Contact forces on a line: energy bounds for ABCD with masses 3 : 3 : 6 : 2

Particles on a continuous line, at zero total momentum, have H = Σpᵢ²/2mᵢ − Σgᵢⱼ δ(xᵢ − xⱼ), with ħ = 1, masses m_A = 3, m_B = 3, m_C = 6 and m_D = 2, and couplings g_AB = 2, g_AC = −1, g_AD = 0, g_BC = 2, g_BD = 2 and g_CD = 1. Bound the bottom E of the spectrum of ABCD, and test its stability.

Bounds given as decimals are rounded outwards (lower ones down, upper ones up), and decimal values of ε down. Percentages come from the printed numbers.

Pairs. If the kinetic energy is shared out as Σaᵢⱼpᵢⱼ², with pᵢⱼ conjugate to xᵢ − xⱼ, each attractive pair contributes at least −g²/4a. With μ the reduced mass, the naive a = 1/(6μ) drops the pairs' overall motion, and Hall and Post's a = (mᵢ + mⱼ)/(2μΣm) does not. Their optimized version also mixes spectators' momenta into each pᵢⱼ (particles are numbered alphabetically). Percentages are gaps to the best upper bound, relative to its size.
The attractive pairs AB, BC, BD and CD get a = (1/9, 1/12, 5/36, 1/9) and E ≥ −9 − 12 − 36/5 − 9/4 = −609/20 (184%), or a = (1/7, 9/56, 25/168, 4/21) and E ≥ −7 − 56/9 − 168/25 − 21/16 ≥ −21.26 (99%). With p₁₂ = (p₁ − p₂)/2 − (52/187)p₃ − (53/187)p₄, p₂₃ = (p₂ − p₃)/2 + (15/196)p₁ − (1/98)p₄, p₂₄ = (p₂ − p₄)/2 + (11/40)p₁ + (2/9)p₃ and p₃₄ = (p₃ − p₄)/2 + (21/89)p₁ + (41/178)p₂, the shares can be a = (0.28250, 0.20460, 0.27507, 0.14072), rounded down, and E ≥ −13.84 (29%).

Orderings. Cut space into the orderings of the particles, and split each contact's g into shares y and y′ for the two orderings that meet there. In one ordering, give the particles numbers u that step up by y from left to right. Completing the squares |∂ᵢΨ + 2mᵢuᵢΨ|², with Σmu shifted to 0, absorbs those shares and leaves the energy ε = −2[Σmu² − (Σmu)²/Σm], so E ≥ min ε. One choice is y = g/2. Another is Barta's, 2mᵢuᵢ = −∂ᵢ ln ψ for ψ = exp(−Σκᵢⱼ|xᵢ − xⱼ|) with κ = μg, and then ε is ψ's local energy. Mirror images are counted together.
Here κ = 3 (AB), −2 (AC), 0 (AD), 4 (BC), 12/5 (BD) and 3/2 (CD).
ordering | ε for y = g/2 | 2mu from ψ | its ε
ABCD | −153/7 | −1, −17/5, 1/2, 39/10 | −71/12
ABDC | −195/7 | −1, −17/5, 9/10, 7/2 | −199/60
ACBD | −369/28 | −1, −15/2, 23/5, 39/10 | −731/60
ACDB | −9 | −1, −15/2, −9/10, 47/5 | −1187/60
ADBC | −153/7 | −1, −39/10, 7/5, 7/2 | −319/60
ADCB | −237/28 | −1, −39/10, −9/2, 47/5 | −1223/60
BACD | −27/7 | −47/5, 5, 1/2, 39/10 | −1363/60
BADC | −9 | −47/5, 5, 9/10, 7/2 | −1207/60
BCAD | −117/28 | −47/5, 9/2, 1, 39/10 | −1223/60
BDAC | −27/7 | −47/5, 9/10, 5, 7/2 | −1207/60
CABD | −75/7 | −7/2, −5, 23/5, 39/10 | −751/60
CBAD | −153/7 | −7/2, −7/5, 1, 39/10 | −319/60
Halving is limited by ABDC, where u = (0, 1, 2, 5/2) and E ≥ −2[97/2 − 22²/14] = −195/7 (160%). Barta's choice is limited by BACD, and gives E ≥ −1363/60 (112%).

Best shares. Maximizing min ε, with y + y′ ≥ g at each contact, is a convex problem, whose solution is rounded here. The last column compares its multipliers with the orderings' probabilities in the best one-term trial state, each rounded so that they add up to 1.
ordering | y | ε | probability
ABCD | 0.22, 0.87, 0.79 | −11.53 | 0.129 / 0.162
ABDC | 0.3, 0.96, 0.21 | −11.42 | 0.079 / 0.124
ACBD | −0.37, 1.13, 0.61 | −11.50 | 0.130 / 0.123
ACDB | −0.37, 0.27, 1.39 | −11.37 | 0.085 / 0.065
ADBC | −0.61, 1.04, 0.72 | −11.53 | 0.093 / 0.126
ADCB | −0.61, 0.73, 1.28 | −11.47 | 0.106 / 0.087
BACD | 1.78, −0.75, 0.66 | −11.45 | 0.095 / 0.053
BADC | 1.7, −0.5, 0.34 | −11.53 | 0.058 / 0.040
BCAD | 1.5, −0.25, 0.61 | −11.47 | 0.062 / 0.054
BDAC | 1.38, 0.5, −0.63 | −11.46 | 0.041 / 0.030
CABD | −0.63, 1.36, 0.62 | −11.59 | 0.062 / 0.058
CBAD | 0.5, 0.64, 0.61 | −11.42 | 0.060 / 0.078
So E ≥ −11.59, and with six decimals in y, E ≥ −11.48 (7.2%, 0.1 s).

Upper bounds. The state exp(−Σ c × gap between neighbours) is continuous if each rate c depends only on the two groups that the gap separates, and an ordering then has weight Π1/c, as does its mirror image.
Barta's ψ has c = 1 (A|BCD), 47/5 (B|ACD), 7/2 (C|ABD), 39/10 (D|ABC), 22/5 (AB|CD), 17/2 (AC|BD) and 49/10 (AD|BC), and the weighted mean of its ε gives E ≤ −8.84. Rates (2.6, 8, 5.5, 4.2, 6.2, 8.2, 6.1) give −10.37, and a sum of six such terms gives −10.71 (3.1 s).

Result. The same method bounds the fragments, whose energies are the break-up thresholds. For the whole cluster, −11.48 ≤ E ≤ −10.71. The thresholds obey E(BCD) ≥ −9.09, E(ABC) ≥ −6.59, E(ABD) ≥ −5.70 and E(BC) + E(AD) ≥ −4.00, and the rest are no lower than the last, so ABCD is stable by at least 1.6.